A four-state model of the dipole moment μ_z of HCCLi, bounded by hand

HCCLi is linear, in the order H–C–C′–Li along z. It has C–H = 1.08 Å, C–C′ = 1.23 Å and C′–Li = 1.88 Å. Take the Coulomb Hamiltonian Ĥ of 8 electrons (8 more are frozen) in 7 orbitals: 5σ² 6σ² 1π⁴ of Hartree–Fock (RHF) in cc-pVDZ, and the span of their 3 most occupied MP2 natural virtuals. A is the dipole moment μ_z, Σqz over all charges q, about the centre of nuclear charge (in D).

Keep only the RHF determinant Φ and the normalized parts 1π² → 2π² of ĤΦ, 1π → 2π of AΦ and 6σ 1π → 2π 7σ of ĤΦ. In that order, rounding defines a finite model. With rows separated by semicolons, the energy above Φ's, in 0.01 Eh, is
H = [0, 26, 0, 14; 26, 112, −2, 16; 0, −2, 67, −3; 14, 16, −3, 147],
and A = 6.02 + 0.1B, with
B = [0, 0, 63, 0; 0, −5, 76, 0; 63, 76, −3, 0; 0, 0, 0, 18].
Enclose ⟨B⟩ in the lowest eigenvector ψ of H, whose eigenvalue is E₀. Bounds are rounded outwards.

The bounds on s² and 2sΔ, and the second proof's energy U, are rounded up before they are used. Widths and the percentage come from the printed numbers.

Without its first row and column, H has Gershgorin discs that start at 112 − 2 − 16 = 94, 67 − 2 − 3 = 62 and 147 − 16 − 3 = 128. By interlacing, its second eigenvalue is at least β = 62. The discs of B give −142 ≤ B ≤ 136. A trial vector with mean energy U and variance σ² is within an angle of ψ whose sine s obeys s² ≤ σ²/(σ² + (β − U)²). If B has mean b and variance Δ² in it, splitting ψ along and across it gives b − 2sΔ − s²(b + 142) ≤ ⟨B⟩ ≤ b + 2sΔ + s²(136 − b).

Φ itself has U = b = 0, σ² = 26² + 14² = 872 and Δ² = 63² = 3969. So s² ≤ 872/(872 + 62²) ≈ 0.185, 2sΔ ≤ 54.2, and ⟨B⟩ lies in [−81, 80].

First-order perturbation theory gives (1, −26/112, 0/67, −14/147), and 20 times that rounds to v = (20, −5, 0, −2). Then v·v = 429, Hv = (−158, −72, 16, −94) and Bv = (0, 25, 880, −36), so U = −2612/429 ≈ −6.0886, σ² = 39240/429 − U² ≈ 54.398, b = −53/429 ≈ −0.124 and Δ² = 776321/429 − b² ≈ 1810. So s² ≤ 54.398/(54.398 + 68.089²) ≈ 0.0116, 2sΔ ≤ 9.17, and ⟨B⟩ lies in [−11, 11].

Correcting each entry but the first by its residual over H_ii − U gives (20, −5 + 102.4/118.1, −16/73.1, −2 + 106.2/153.1), and 5 times that rounds to v = (100, −21, −1, −7). Then v·v = 10491, Hv = (−644, 138, −4, 38) and Bv = (−63, 29, 4707, −126), so U = −67560/10491 ≈ −6.4398055, σ² = 435240/10491 − U² ≈ 0.015893, b = −10734/10491 ≈ −1.023 and Δ² = 22176535/10491 − b² ≈ 2113. So s² ≤ 0.015893/(0.015893 + 68.44²) ≈ 3.40×10⁻⁶, 2sΔ ≤ 0.170, and ⟨B⟩ lies in [−1.20, −0.85].

A second proof needs no gap. If H + λB − L is positive, its mean in ψ gives λ⟨B⟩ ≥ L − E₀ ≥ L − U, with U = −6.4398 from the last v. Each L is just under the lowest eigenvalue of H + λB, found numerically, at the best of 12 round λ of each sign. For λ = 0.002 and L = −6.44191 that matrix is [6.44191, 26, 0.126, 14; 26, 118.43191, −1.848, 16; 0.126, −1.848, 73.43591, −3; 14, 16, −3, 153.47791]. Eliminating from the last row up, exactly but shown rounded, leaves [5.164853, 24.540507, 0.399655; 24.540507, 116.763918, −1.535251; 0.399655, −1.535251, 73.37727], then [5.162677, 24.548868; 24.548868, 116.731796], and finally 5.162677 − 24.548868²/116.731796 ≈ 1×10⁻⁵. All pivots are positive, so ⟨B⟩ ≥ (−6.44191 + 6.4398)/0.002 = −1.055.

For λ = −0.002 and L = −6.43832 that matrix is [6.43832, 26, −0.126, 14; 26, 118.44832, −2.152, 16; −0.126, −2.152, 73.44432, −3; 14, 16, −3, 153.40232]. Eliminating from the last row up, exactly but shown rounded, leaves [5.160634, 24.539787, 0.14779; 24.539787, 116.779506, −1.839097; 0.14779, −1.839097, 73.385651], then [5.160336, 24.543491; 24.543491, 116.733417], and finally 5.160336 − 24.543491²/116.733417 ≈ 6×10⁻⁶. All pivots are positive, so ⟨B⟩ ≤ (−6.43832 + 6.4398)/(−0.002) = −0.74.

The second proof's interval is 1.1 times narrower than the first proof's best. Together they put ⟨B⟩ in [−1.055, −0.85], and this model's ⟨A⟩ in [5.9145, 5.935] D. Diagonalization (uncertified) gives E₀ = −6.43999, a second eigenvalue of 66.9 against β = 62, and ⟨B⟩ = −0.896, of whose size the width is 23%. With all ¹A₁ states of these orbitals, ⟨A⟩ would be 5.94; the bounds cover neither the truncation nor the rounding.